Is there a complete gap above band 4 of a tetragonal lattice with space group P4₂/mcm?

An atom in the infinite continuum has H = −∇² + V with

V = −0.8 (cos x + cos y) − 3 sin x sin y cos z.

The coordinates are the phases bᵢ·r of the cell's reciprocal basis, so ∇² = ∂x² + ∂y² + 0.75∂z², with energies in units of ħ²b₁²/2m. Reciprocal vectors G = (h, j, l) have integer entries, and |G|² = h² + j² + 0.75l². Bound Δ = min E₅(k) − max E₄(k), over the whole Brillouin zone of the primitive cell.

Bounds are rounded outwards (lower ones down, upper ones up), and squared distances are rounded up. Percentages and bounds on Δ come from the printed numbers, unless marked “before rounding” or “by slope”.

Term by term V ≥ −(0.8×2 + 3×1) = −4.6, and subdividing the cell proves V ≥ v = −3.22.

Symmetry and time reversal leave 1/16 of the zone, a polyhedron with corners Γ = (0, 0, 0), Z = (0, 0, 1/2), X = (1/2, 0, 0), R = (1/2, 0, 1/2), M = (1/2, 1/2, 0) and A = (1/2, 1/2, 1/2), where |k|² ≤ 11/16. Plane waves up to a cutoff give upper bounds. On the rest H(k) ≥ d(G) = (|G| − |k|max)² − 3.22. If every d exceeds 0.8, subtracting Σ V|G⟩⟨G|V/(d − 0.8) over them (Schur) gives a lower matrix, whose levels below 0.8 are lower bounds at every k. Where a coarse search puts the edges, the two matrices give:

G² up to | waves | least d | E₄ at Z | E₅ at Γ
3 | 29 | (√4 − 0.829)² − 3.22 ≈ −1.8 | ≤ 0.156, no lower bound | ≤ 0.241, no lower bound
5.75 | 81 | (√6.75 − 0.829)² − 3.22 ≈ −0.1 | ≤ −0.097, no lower bound | ≤ 0.154, no lower bound
9.75 | 147 | (√10 − 0.829)² − 3.22 ≈ 2.2 | [−0.166, −0.131] | [0.1274, 0.1374]
14.75 | 277 | (√15.75 − 0.829)² − 3.22 ≈ 6.6 | [−0.13926, −0.13843] | [0.13523, 0.13544]
20 | 455 | (√20.75 − 0.829)² − 3.22 ≈ 10.7 | [−0.138813, −0.138777] | [0.135348, 0.135356]

With 455 waves, the symmetry points and corners show that Δ ≤ 0.136 + 0.139 = 0.275:

k | levels for V = 0 | lower bands, roughly | E₄ | E₅
Γ | 0, 3/4 (×2), 1 (×4) | −0.81, −0.33, −0.14 | [−0.144, −0.143] | [0.135, 0.136]
Z | 3/16 (×2), 19/16 (×8) | −0.65, −0.65, −0.14 | [−0.139, −0.138] | [0.652, 0.653]
X | 1/4 (×2), 1 (×4) | −0.76, −0.30, −0.29 | [−0.163, −0.162] | [0.184, 0.185]
R | 7/16 (×4), 23/16 (×8) | −0.60, −0.60, −0.23 | [−0.226, −0.225] | [0.657, 0.658]
M | 1/2 (×4), 5/4 (×8) | −0.71, −0.29, −0.28 | [−0.280, −0.279] | [0.232, 0.233]
A | 11/16 (×8) | −0.56, −0.56, −0.27 | [−0.268, −0.267] | [0.606, 0.607]

In between, use that H(k) − |k|² is affine in k. Cut the domain into eight cells and freeze the four lowest states of each centre. Their top Ritz value is at least E₄ and convex in k, so the corners prove E₄ ≤ 0.053:

corners (worst 6 cells) | top Ritz value there
Γ, X, R, (1/4, 1/4, 1/4) | 0.053, −0.072, −0.071, −0.134
(1/4, 1/4, 1/4), X, M, A | −0.161, 0.026, −0.152, −0.135
Γ, Z, R, (1/4, 1/4, 1/4) | 0.016, −0.018, −0.044, −0.133
(1/4, 1/4, 1/4), Z, R, (1/4, 1/4, 1/2) | −0.146, 0.011, −0.098, −0.179
Γ, X, (1/4, 1/4, 0), (1/4, 1/4, 1/4) | 0.005, −0.047, −0.185, −0.162
(1/4, 1/4, 0), X, M, (1/4, 1/4, 1/4) | −0.197, −0.016, −0.159, −0.169

For E₅, cut the domain afresh, and in each cell add to the lower matrix a large multiple of the projector on the centre's four lowest states. That has rank four, so the least eigenvalue μ is still at most E₅. For any point c, μ − |k − c|² is concave in k, so its least value at the corners bounds the whole cell. With rounded entries this gives E₅ ≥ 0.033:

corners (worst 6 cells) | μ there | c | squared distance to c | least difference
Γ, Z, (1/4, 0, 1/4), (1/4, 1/4, 1/4) | 0.033, 0.614, 0.349, 0.354 | Γ | 0, 0.188, 0.110, 0.172 | 0.033
Γ, X, M, (1/4, 1/4, 1/4) | 0.123, 0.171, 0.218, 0.283 | (0.2, 0.2, 0) | 0.080, 0.130, 0.180, 0.052 | 0.038
Γ, X, (1/4, 0, 1/4), (1/4, 1/4, 1/4) | 0.093, 0.141, 0.325, 0.333 | (0.2, 0, 0) | 0.040, 0.090, 0.050, 0.112 | 0.051
(1/4, 1/4, 1/4), X, R, A | 0.352, 0.060, 0.608, 0.440 | (0.5, 0.03, 0.03) | 0.148, 0.002, 0.167, 0.387 | 0.053
(1/4, 1/4, 1/4), X, M, A | 0.346, 0.114, 0.159, 0.444 | (0.5, 0.2, 0) | 0.112, 0.040, 0.090, 0.278 | 0.069
(1/4, 0, 1/4), X, R, (1/4, 1/4, 1/4) | 0.349, 0.082, 0.606, 0.352 | X | 0.110, 0, 0.188, 0.172 | 0.082

Conversely, E₄ ≥ −0.138813 at Z and E₅ ≤ 0.135356 at Γ, so Δ ≤ 0.274169. The slack is the distance to that, as a share of its size. Now bisect the worst cell repeatedly, each half keeping its parent's bound if that is better. Here the corner values and distances aren't rounded. For comparison, the last column uses only that √(E + 3.22) has slope at most 1 in k, with at least as many cells.

cells | max E₄ ≤ | min E₅ ≥ | Δ ≥ | slack | time | Δ ≥, by slope
3 + 3 | 0.172 | −0.036 | −0.208 | 176% | 0.4 s | −2.913
8 + 8 | 0.053 | 0.033 | −0.020 | 107% | 1.4 s | −2.117
40 + 40 | −0.092 | 0.125 | 0.217 | 21% | 9.5 s | −1.067
200 + 200 | −0.1346 | 0.1353 | 0.2699 | 1.6% | 50 s | −0.412
800 + 200 | −0.138777 | 0.135347 | 0.274124 | 0.016% | 72 s | −0.103

So 0.274124 ≤ Δ ≤ 0.274169, and the gap is complete. Before rounding, the cutoff's uncertainty in the two levels behind the upper bound makes up nearly all of this interval. Discarding the cells whose bounds rule them out puts the maximum within 0.13 of Z and the minimum within 0.025 of Γ, up to symmetry, so the gap is indirect.

The same proof at other depths gives:

V scaled by | max E₄ | min E₅ | Δ
0.25 | [0.951, 0.952] | [0.727, 0.731] | [−0.225, −0.220]
0.5 | [0.637, 0.640] | [0.578, 0.579] | [−0.062, −0.058]
0.75 | [0.269, 0.272] | [0.375, 0.376] | [0.103, 0.107]
1 | [−0.138813, −0.138777] | [0.135347, 0.135356] | [0.274124, 0.274169]

The gap opens between 0.5 and 0.75 times this depth.